Handy–Bessis bounds for the well 2x¹² + 3x⁶ + 0.5x²

A particle on the whole line has H = ½p² + V, with V = 2x¹² + 3x⁶ + 0.5x² and ħ = m = 1. Bound the lowest level, E₀.

Bounds, including derived ones, are rounded outwards (lower ones down, upper ones up). Widths come from the printed numbers.

The lowest state has no node, so μₜ = ∫xᵗψ dx are the moments of a positive measure. For a test function h, (H − E)h = R with
  R = −0.5h″ + (2x¹² + 3x⁶ + 0.5x² − E)h.
At E = E₀, ∫Rψ dx = 0. Taking h = xᵗ for even t gives
  2μₜ₊₁₂ + 3μₜ₊₆ + 0.5μₜ₊₂ − Eμₜ − 0.5t(t − 1)μₜ₋₂ = 0
With μ₀ = 1, in terms of E, μ₂, μ₄, μ₆, μ₈ and μ₁₀,
  μ₁₂ = 0.5E − 0.25μ₂ − 1.5μ₆
  μ₁₄ = 0.5 + 0.5Eμ₂ − 0.25μ₄ − 1.5μ₈
  μ₁₆ = 3μ₂ + 0.5Eμ₄ − 0.25μ₆ − 1.5μ₁₀
  μ₁₈ = −0.75E + 0.375μ₂ + 7.5μ₄ + 2.25μ₆ + 0.5Eμ₆ − 0.25μ₈
  μ₂₀ = −0.75 − 0.75Eμ₂ + 0.375μ₄ + 14μ₆ + 2.25μ₈ + 0.5Eμ₈ − 0.25μ₁₀

Their Hankel matrix must be positive. For instance,
  μ₈μ₁₂ − μ₁₀² = 0.5Eμ₈ − μ₁₀² − 0.25μ₂μ₈ − 1.5μ₆μ₈ ≥ 0
  μ₁₀μ₁₄ − μ₁₂² = (−4E² + 8μ₁₀ + 4Eμ₂ + 24Eμ₆ + 8Eμ₁₀μ₂ − 4μ₁₀μ₄ − 24μ₁₀μ₈ − μ₂² − 12μ₂μ₆ − 36μ₆²)/16 ≥ 0
Where that fails, some h has R > 0, which the integral above forbids at E₀. At E = 0.96,
  h = x⁴ − 3.8x² + 3.74
  h″ = 12x² − 7.6
  R = 2x¹⁶ − 7.6x¹⁴ + 7.48x¹² + 3x¹⁰ − 11.4x⁸ + 11.72x⁶ − 2.86x⁴ − 0.482x² + 0.2096
R is positive, with minimum 0.043 at x ≈ ±0.558. As h > 0 too, the local energy E + R/h exceeds E, and E₀ > 0.96 (Barta).
At E = 1.04,
  h = x⁶ + 10x⁴ − 43x² + 41.2
  h″ = 30x⁴ + 120x² − 86
  R = 2x¹⁸ + 20x¹⁶ − 86x¹⁴ + 85.4x¹² + 30x¹⁰ − 128.5x⁸ + 127.56x⁶ − 46.9x⁴ + 5.32x² + 0.152
R is positive, with minimum 0.047 at x ≈ ±0.555. Also h > 0, so E₀ > 1.04.
At E = 1.3,
  h = x⁶ − 10x⁴ + 31x² − 24.4
  h″ = 30x⁴ − 120x² + 62
  R = 2x¹⁸ − 20x¹⁶ + 62x¹⁴ − 45.8x¹² − 30x¹⁰ + 93.5x⁸ − 79.5x⁶ + 13.5x⁴ + 7.5x² + 0.72
R is positive, with minimum 0.72 at x = 0. Here h changes sign at x ≈ ±1.09. Kept only where h < 0, so that hR < 0, the test function is a trial state of energy below E, so E₀ < 1.3.
At E = 1.14,
  h = x⁸ − 3x⁶ − 10x⁴ + 45x² − 40
  h″ = 56x⁶ − 90x⁴ − 120x² + 90
  R = 2x²⁰ − 6x¹⁸ − 20x¹⁶ + 93x¹⁴ − 89x¹² − 29.5x¹⁰ + 132.36x⁸ − 149.58x⁶ + 78.9x⁴ − 11.3x² + 0.6
R is positive, with minimum 0.12 at x ≈ ±0.307. Here h changes sign at x ≈ ±1.23, so E₀ < 1.14.
The table has the best bounds found as more moments are used, each with an exactly checked h. Diagonalization guides the search for E. The interval's width is relative to the first excitation energy, E₁ − E₀ ≈ 2.96.

moments up to | largest parity block | E₀ | width | seconds
x¹² | 4 | ≥ −0.1 | — | 0.02
x¹⁴ | 4 | ≥ −0.1 | — | 0.02
x¹⁶ | 5 | ≥ 0.99 | — | 0.02
x²⁰ | 6 | [1.050, 1.119] | 0.023 | 0.03
x²⁴ | 7 | [1.074, 1.0845] | 0.0035 | 0.04
x²⁸ | 8 | [1.0800, 1.0838] | 0.0013 | 0.04
x³² | 9 | [1.0805, 1.08129] | 2.7×10⁻⁴ | 0.05
x⁴⁰ | 11 | [1.081071, 1.0810943] | 7.9×10⁻⁶ | 0.09

Any positive factor may multiply both the measure and the test function, which changes the recursion. With moments up to x²⁰, and factors scaled to the diagonalized state's size:

factor | E₀ | width
exp(−0.6x²) | [1.064, 1.17] | 0.036
exp(−1.5x²) | [1.035, 1.15] | 0.039
exp(−4x²) | [1.02, 1.24] | 0.074
exp(−0.7x⁴) | [1.066, 1.18] | 0.039
exp(−2x⁴) | [1.060, 1.27] | 0.071
exp(−5x⁴) | ≤ 1.8 | —

None of these factors narrows the interval.

E₀ is concave in the coefficient of x¹² in V, with slope ⟨x¹²⟩. The same method gives E₀ ≥ 1.072086 at 1.7 and E₀ ≥ 1.089369 at 2.3. The chords to E₀ ≤ 1.0810943 at 2 put ⟨x¹²⟩ in [0.0275, 0.0301], and diagonalization gives 0.0287.

Let E* be the lowest level for odd states. With test functions x h,
  R = −0.5h″ − x⁻¹h′ + (2x¹² + 3x⁶ + 0.5x² − E)h
  2μₜ₊₁₂ + 3μₜ₊₆ + 0.5μₜ₊₂ − Eμₜ − 0.5t(t + 1)μₜ₋₂ = 0
  μ₁₂ = 0.5E − 0.25μ₂ − 1.5μ₆
  μ₁₄ = 1.5 + 0.5Eμ₂ − 0.25μ₄ − 1.5μ₈
  μ₁₆ = 5μ₂ + 0.5Eμ₄ − 0.25μ₆ − 1.5μ₁₀
At E = 3.9,
  h = x⁸ − 20x⁶ + 150x⁴ − 356x² + 271.4
  h′ = 8x⁷ − 120x⁵ + 600x³ − 712x
  h″ = 56x⁶ − 600x⁴ + 1800x² − 712
  R = 2x²⁰ − 40x¹⁸ + 300x¹⁶ − 709x¹⁴ + 482.8x¹² + 450.5x¹⁰ − 1081.9x⁸ + 931.2x⁶ − 343x⁴ + 24.1x² + 9.54
R is positive, with minimum 1.6 at x ≈ ±0.672. Also h > 0, so E* > 3.9.
At E = 4.3,
  h = x⁶ − 6.6x⁴ + 14.4x² − 10.1
  h′ = 6x⁵ − 26.4x³ + 28.8x
  h″ = 30x⁴ − 79.2x² + 28.8
  R = 2x¹⁸ − 13.2x¹⁶ + 28.8x¹⁴ − 17.2x¹² − 19.8x¹⁰ + 43.7x⁸ − 37.9x⁶ + 14.58x⁴ − 0.97x² + 0.23
R is positive, with minimum 0.21 at x ≈ ±0.197. Here h changes sign at x ≈ ±1.22, so E* < 4.3.
Moments up to x⁴⁰ put E* in [4.041306, 4.041370], and E* − E₀ in [2.9602117, 2.9602990].